Rydberg blockade on a king's graph with vacancies (54 atoms), at detuning Δ = 0.5

54 atoms sit on a square grid of spacing 1 (dots are empty):
  1  2  3  4  5  6  7  8
  9 10  . 11 12 13 14 15
  . 16  . 17 18 19 20 21
 22 23 24 25 26 27 28 29
  .  . 30 31 32 33  . 34
 35 36 37 38 39 40 41  .
  . 42 43 44 45 46  . 47
 48  . 49 50 51 52 53 54
A radius of 1.6 blockades 150 pairs. No such pair may be doubly excited. In units of half the Rabi frequency, H = −Σ σˣᵢ − Δk on the allowed configurations, where k counts excited atoms and Δ = 0.5. Bound the lowest energy E₀.

Bounds, including those on Hψ/ψ, ⟨k⟩ and the cliques' levels, are rounded outwards (lower ones down, upper ones up). Widths come from the printed bounds.

Keeping the blockade only inside the cliques {1,2,9,10}, {3,4,11}, {5,6,12,13}, {7,8,14,15}, {16,22,23}, {17,24,25}, {18,19,26,27}, {20,21,28,29}, {30,31,37,38}, {32,33,39,40}, {34,41}, {35,36,42}, {43,44,49,50}, {45,46,51,52}, {47,53,54}, {48} enlarges the space, which can only lower the energy. Each clique is then a superatom whose drive grows as √size, with lowest level −(0.5 + √(0.25 + 4×4))/2 > −2.266, −(0.5 + √(0.25 + 4×3))/2 = −2, −(0.5 + √(0.25 + 4×2))/2 > −1.687 and −(0.5 + √(0.25 + 4×1))/2 > −1.281, so E₀ ≥ −9×2.266 − 5×2 − 1.687 − 1.281 = −33.362. Keeping it inside the larger parts {1…27} and {28…54}, with 20,495 and 27,662 states, certified diagonalization gives E₀ ≥ −14.211 − 14.856 = −29.067.

Off-diagonal elements are ≤ 0, so E₀ ≥ min Hψ/ψ for any ψ > 0 (Barta). The N(k) configurations with k excitations leave at most F(k) atoms free to be excited. Take ψ = 0.61ᵏ. Then Hψ/ψ (last column) is lowest for an excited set that leaves the most free:
k | N | F | −k/0.61 − 0.5k − 0.61F ≥
0 | 1 | 54 | −32.94
1 | 54 | 52 | −33.86
2 | 1281 | 50 | −34.78
3 | 17,670 | 47 | −35.09
4 | 158,137 | 44 | −35.4
5 | 970,329 | 40 | −35.1
6 | 4,207,683 | 37 | −35.41
7 | 13,106,197 | 34 | −35.72
8 | 29,536,240 | 30 | −35.42
9 | 48,185,964 | 27 | −35.73
10 | 56,615,382 | 23 | −35.43
11 | 47,368,245 | 20 | −35.74
12 | 27,663,909 | 16 | −35.44
13 | 10,894,588 | 12 | −35.14
14 | 2,719,536 | 8 | −34.84
15 | 381,169 | 4 | −34.54
16 | 22,183 | 0 | −34.23
So this ψ gives E₀ ≥ −35.74. From above, ψ = 0.6ᵏ weights the rows by N×0.36ᵏ ≈ 1, 19.4, 166, 824, 2656, 5867, 9159, 10,271, 8332, 4894, 2070, 623, 131, 18.6, 1.67, 0.0843, 0.00177. The unrounded weights give ⟨k⟩ ≥ 6.877, so E₀ ≤ −(0.5 + 2/0.6)⟨k⟩ ≤ −26.36.

Now let ψ be any function of k. Barta gives E₀ ≥ −35.53 if every ratio r(k) = ψ(k+1)/ψ(k) has F(k)r(k) ≤ 35.53 − 0.5k − k/r(k−1). Rounding each down:
  r(0) = 35.53/54 → 0.6579
  r(1) = (35.53 − 0.5 − 1/0.6579)/52 → 0.6444
  r(2) = (35.53 − 1 − 2/0.6444)/50 → 0.6285
  r(3) = (35.53 − 1.5 − 3/0.6285)/47 → 0.6224
  then 0.6159, 0.6227, 0.6187, 0.6092, 0.6132, 0.6056, 0.6094, 0.5989, 0.5933, 0.5932, 0.6161, 0.9208
and finally 35.53 − 8 − 16/0.9208 ≈ 10 ≥ 0. This is a tridiagonal eigenproblem with squared off-diagonals (k+1)F(k) = 54, 104, 150, 188, 220, 240, 259, 272, 270, 270, 253, 240, 208, 168, 120, 64. Rayleigh's upper bound replaces F(k) by its mean (k+1)N(k+1)/N(k), giving 54, 94.9, 124, 143, 153, 156, 153, 144, 132, 117, 101, 84.1, 66.6, 48.9, 31.5, 14.9.

Barta's and Rayleigh's bounds, each optimized separately, with parameters counted after symmetry and widths relative to the 18.4 that driving provably gains below −8:
  ψ(k), from the two tridiagonal eigenvalues (16 parameters): [−35.53, −26.40], 50%
The larger parts do better from below, and narrow that to [−29.067, −26.40], 14%.

Elsewhere ψ(k) gives [−11.96, −10.39] at Δ = −4, [−31.10, −23.25] at Δ = 0, [−51.54, −40.27] at Δ = 2 and [−323.17, −320.74] at Δ = 20. For large Δ the ends approach −16Δ − 64/Δ and −16Δ − 14.9/Δ.